He⁺ in an anisotropic trap, odd in z: finding a lower bound with a short, complete proof

An electron moves at distance r from a charge 2 fixed at the origin, and at distance ρ from the z axis. A harmonic trap centred on the origin has frequency 5 along z and 1.5 across. E is the lowest level with angular momentum 0 about the z axis that is odd in z. In atomic units
  H = −∇²/2 + V, with V = −2/r + 9ρ²/8 + 25z²/2.
A large variational calculation gives a computed E, which guides the searches but is not used in the proofs. The task is to prove a lower bound without a basis set, and to find an upper bound.

The configurations are 0 ≤ ρ ≤ r, and V = −2/r + 25r²/2 − 91ρ²/8. The lowest state is unique and has no nodes beyond those that its symmetry forces, so it is χ times a function of r and ρ, where χ = z. As ∇²χ = 0, ∇²(χf) = χΔf, where Δf = ∇²f + 2∇χ·∇f/χ. Then
  |∇r|² = 1, |∇ρ|² = 1, ∇r·∇ρ = ρ/r, Δr = 4/r, Δρ = 1/ρ.

The local energy of φ = χ exp(−S) is
  W = Hφ/φ = V + ΔS/2 − |∇S|²/2.
For any state ψ of this form, integration by parts gives ⟨ψ|H − W|ψ⟩ = ∫|∇ψ − ψ∇φ/φ|²/2 ≥ 0, so E ≥ inf W (Barta's inequality). Here S must be finite inside the region. It may have cusps, but no kink across a surface, which would add a delta function to W. To be checked by hand, the proof must be short, so allow at most 15 terms in the numerator of W minus a constant, as one fraction in r and ρ. Limits are for ε → 0⁺. Proved bounds are rounded outwards.

A beam search adds simple terms to S one at a time, within that limit, with constants sized from the variational calculation. At each step it keeps up to three forms of S, judged by their gap to the computed E and the length of the numerator, and in all it tries about 70. The steps below retrace the start of the winning form, and show in hindsight that all but the last fall short of the final bound. Each new term is compared with others that are picked afterwards, from those that do clearly worse, or from the best few of those that are too long for the search.

Start with S = αr, for which
  W = 2(α − 1)/r − α²/2 + 25r²/2 − 91ρ²/8.
A search over simple configurations finds one that bounds inf W from above.
  At r = 1, ρ = 1 (perpendicular to the axis), W is W₁ = −α²/2 + 2α − 7/8.
So inf W ≤ W₁ = 9/8 − (α − 2)²/2. Whatever the coefficients, that is at most 1.2.

Some candidates for a term βf, with all the coefficients optimized (computed):
  f | terms in the numerator | best β | inf W
  r² − ρ² | 6 | 1.4 | 5.3
  ln(0.5 + r² − ρ²) | 16 | 0.87 | 4.6
  ρ² | 5 | −0.75 | 2.6
  ln(1 + ρ²) | 10 | −1.6 | 3.5
  ln(0.3 + r²) | 10 | −1.3 | 1.6
The winning form has f = r² − ρ², for which Δf = 6, so that S = αr + β(r² − ρ²) and
  W = 2(α − 1)/r + 3β + 25r²/2 − (16β² + 91)ρ²/8 − (α + 2βr)²/2 + 2βρ²(α + 2βr)/r.
A search over simple configurations finds a few that bound inf W from above.
  At r = 0.75, ρ = 0.5 (at 42° to the axis), W is W₁ = −α²/2 − 5αβ/6 − 5β²/8 + 8α/3 + 3β + 73/48.
  At r = 0.5, ρ = 0 (along the axis), W is W₂ = −α²/2 − αβ − β²/2 + 4α + 3β − 7/8.
So inf W ≤ 4W₁/5 + W₂/5 = −α²/2 − 13αβ/15 − 3β²/5 + 44α/15 + 3β + 25/24 = 67597/12120 − (15α + 13β − 44)²/450 − (101β − 103)²/45450. Whatever the coefficients, that is at most 5.58.

Some candidates for a term γf, with all the coefficients optimized (computed):
  f | terms in the numerator | best γ | inf W
  ln(1 + r²) | 14 | 0.86 | 5.52
  ρ⁴/r³ | 13 | −0.036 | 5.35
  r² | 6 | 0.62 | 5.86
  (r² − ρ²)/(2 + r)² | 22 | −4.8 | 5.65
The winning form has f = r², for which Δf = 10, so that S = αr + β(r² − ρ²) + γr².
The winning form has one more term, ln(1 + ρ²), which raises inf W to about 6.07 (computed). But no short proof is found beyond this step, so stop here.
This step's optimum has α ≈ 1.00, β ≈ 1.46 and γ ≈ 0.625. To leave room to round the coefficients, aim for E ≥ 5.8. The best bound proved along the way is E ≥ 6.06, with S = r + 13(r² − ρ²)/8 + r²/2 + ln(1 + ρ²)/4, but its proof is not short enough to check by hand.

Round the coefficients to fractions one at a time, optimizing the rest again. Repeat with larger denominators, and keep the shortest proof found. With S = r + 29(r² − ρ²)/20 + 3r²/5,
  ∂S/∂r = 1 + 41r/10
  ∂S/∂ρ = −29ρ/10
  ΔS = 4/r + 147/10
Multiply W − 5.8 by D = 200r, which is positive, one part at a time:
  D(V − 5.8) = −400 − 1160r + 2500r³ − 2275rρ²
  DΔS/2 = 400 + 1470r
  D|∇S|²/2 = r(10 + 41r)² − 58ρ²(10 + 41r) + 841rρ²
    = 100r + 820r² − 580ρ² + 1681r³ − 1537rρ²
  N = D(W − 5.8) = 210r − 820r² + 580ρ² + 819r³ − 738rρ²
Put ρ = rv, with r ≥ 0 and 0 ≤ v ≤ 1. Then
  N = rN₁
  N₁ = 210 − 820r + 819r² + 580rv² − 738r²v²
    Its terms come closest to cancelling near r = 1.7, v² = 1, so try simple squares, including some that are small there, and choose among them by linear programming:
    = 409(1 − 2r)²(1 − v²)/2 + (1 + 80v²)(3 − 2r)²/4 + 13/4 + r + 49v²/2 + 2rv²
In the final forms, every term is a product of squares and of factors that are nonnegative in the allowed ranges, so W ≥ 5.8 everywhere, and E ≥ 5.8.

For an upper bound, try ψ = χP exp(−S), with S = αr and P a polynomial. With the parameters optimized (computed), a constant polynomial gives 7.480. Add up to three more terms, one at a time, for as long as each closes at least 5% of the gap to the computed E and leaves the working short.
For the first of them, eight candidates are tried. The best, and a few of those that do clearly worse, would give:
  ρ⁴: 7.475
  r²: 6.849
  rρ²: 7.207
Keep r².
The other seven are tried for the next term, and are listed in the same way:
  ρ⁴: 6.346
  rρ²: 6.459
  r: 6.845
  r⁴: 6.817
Keep ρ⁴.
The other six are tried for the next term, and are listed in the same way:
  r: 6.345
  rρ²: 6.345
  r² − ρ²: 6.346
  r⁴: 6.296
  r³: 6.320
Keep r⁴.

Take S = 17r/3 and P = 1 + 15r² + 24ρ⁴ − 6r⁴. By the variational principle E ≤ ⟨WP² + |∇P|²/2⟩/⟨P²⟩, where ⟨X⟩ is the mean of X with weight |χ|² exp(−2S). Here
  W = V + ΔS/2 − |∇S|²/2 = 28/(3r) − 289/18 + 25r²/2 − 91ρ²/8
  P² = 1 + 30r² + 213r⁴ + 48ρ⁴ − 180r⁶ + 720r²ρ⁴ + 36r⁸ − 288r⁴ρ⁴ + 576ρ⁸
  |∇P|²/2 = 450r² − 720r⁴ + 2880ρ⁴ + 288r⁶ − 2304r²ρ⁴ + 4608ρ⁶
Averaged over directions with weight |χ|², ρ² → 2r²/5, ρ⁴ → 8r⁴/35, ρ⁶ → 16r⁶/105, ρ⁸ → 128r⁸/1155 and ρ¹⁰ → 256r¹⁰/3003. The radial integral has the weight r⁴, with r from 0 to ∞. Every integrand is then a polynomial times an exponential, and ∫rⁿ exp(−kr) = n!/kⁿ⁺¹.
With the exact means, ⟨P²⟩ ≈ 32.207 and ⟨WP² + |∇P|²/2⟩ ≈ 202.86, which proves E ≤ 6.299.

Together, 5.8 ≤ E ≤ 6.299, a window of 0.499.